Rydberg blockade on a dodecahedron, at detuning Δ = −1

Among 20 atoms, the blockaded pairs are the path 1–2–…–20, 1–8, 1–17, 2–15, 3–7, 4–14, 5–12, 6–10, 9–18, 11–19, 13–20, 16–20. No such pair may be doubly excited. In units of half the Rabi frequency, H = −Σ σˣᵢ − Δk on the allowed configurations, where k counts excited atoms and Δ = −1. Bound the lowest energy E₀.

Bounds, including those on Hψ/ψ, ⟨k⟩ and the cliques' levels, are rounded outwards (lower ones down, upper ones up). Widths come from the printed bounds.

Keeping the blockade only inside the cliques {1,8}, {2,15}, {3,4}, {5,12}, {6,7}, {9,10}, {11,19}, {13,14}, {16,20}, {17,18} enlarges the space, which can only lower the energy. Each clique is then a superatom whose drive grows as √size, with lowest level −(−1 + √(1 + 4×2))/2 = −1, so E₀ ≥ −10×1 = −10.

Off-diagonal elements are ≤ 0, so E₀ ≥ min Hψ/ψ for any ψ > 0 (Barta). The N(k) configurations with k excitations leave at most F(k) atoms free to be excited. Take ψ = 0.46ᵏ. Then Hψ/ψ (last column) is lowest for an excited set that leaves the most free:
k | N | such a set | its free atoms | F | −k/0.46 + k − 0.46F ≥
0 | 1 | {} | {1…20} | 20 | −9.2
1 | 20 | {1} | {3…7,9…16,18,19,20} | 16 | −8.54
2 | 160 | {1,3} | {5,6,9…16,18,19,20} | 13 | −8.33
3 | 660 | {1,3,5} | {9,10,11,13,14,15,16,18,19,20} | 10 | −8.13
4 | 1510 | {1,3,6,9} | {11…16,19,20} | 8 | −8.38
5 | 1912 | {1,3,5,9,11} | {13,14,15,16,20} | 5 | −8.17
6 | 1240 | {1,3,6,9,12,14} | {16,19,20} | 3 | −8.43
7 | 320 | {1,3,6,9,12,14,16} | {19} | 1 | −8.68
8 | 5 | {1,3,6,9,12,14,16,19} | {} | 0 | −9.4
So this ψ gives E₀ ≥ −9.40. From above, ψ = 0.4ᵏ weights the rows by N×0.16ᵏ, mostly k = 0 (8.2%), k = 1 (26.2%), k = 2 (33.5%), k = 3 (22.1%), k = 4 (8.1%) and k = 5 (1.6%). The unrounded weights give ⟨k⟩ ≥ 2.014, so E₀ ≤ −(−1 + 2/0.4)⟨k⟩ ≤ −8.05.

Now let ψ be any function of k. Barta gives E₀ ≥ −8.36 if every ratio r(k) = ψ(k+1)/ψ(k) has F(k)r(k) ≤ 8.36 + k − k/r(k−1). Rounding each down:
  r(0) = 8.36/20 → 0.418
  r(1) = (8.36 + 1 − 1/0.418)/16 → 0.435
  r(2) = (8.36 + 2 − 2/0.435)/13 → 0.443
  r(3) = (8.36 + 3 − 3/0.443)/10 → 0.458
  r(4) = (8.36 + 4 − 4/0.458)/8 → 0.453
  r(5) = (8.36 + 5 − 5/0.453)/5 → 0.464
  r(6) = (8.36 + 6 − 6/0.464)/3 → 0.476
  r(7) = (8.36 + 7 − 7/0.476)/1 → 0.654
and finally 8.36 + 8 − 8/0.654 ≈ 4.1 ≥ 0. This is a tridiagonal eigenproblem with squared off-diagonals (k+1)F(k) = 20, 32, 39, 40, 40, 30, 21, 8. Rayleigh's upper bound replaces F(k) by its mean (k+1)N(k+1)/N(k), giving 20, 2²×160/20 ≈ 32.0, 3²×660/160 ≈ 37.1, 4²×1510/660 ≈ 36.6, 5²×1912/1510 ≈ 31.7, 6²×1240/1912 ≈ 23.3, 7²×320/1240 ≈ 12.6, 8²×5/320 ≈ 1.00.

Barta's and Rayleigh's bounds, each optimized separately, with parameters counted after symmetry and widths relative to the 8.0763 that driving provably gains:
  ψ(k), from the two tridiagonal eigenvalues (8 parameters): [−8.3549, −8.0693], 3.5%
  × a factor per free atom (9 parameters): [−8.1323, −8.0762], 0.69%
  × second-neighbour pair factors (10 parameters): [−8.1102, −8.0762], 0.42%
  eigenvector (all 5828 configurations): [−8.0764, −8.0763]

Elsewhere ψ(k) gives [−4.19, −4.15] at Δ = −4, [−11.28, −10.66] at Δ = 0, [−20.75, −19.19] at Δ = 2 and [−160.41, −160.05] at Δ = 20. For large Δ the ends approach −8Δ − 8/Δ and −8Δ − 1.00/Δ.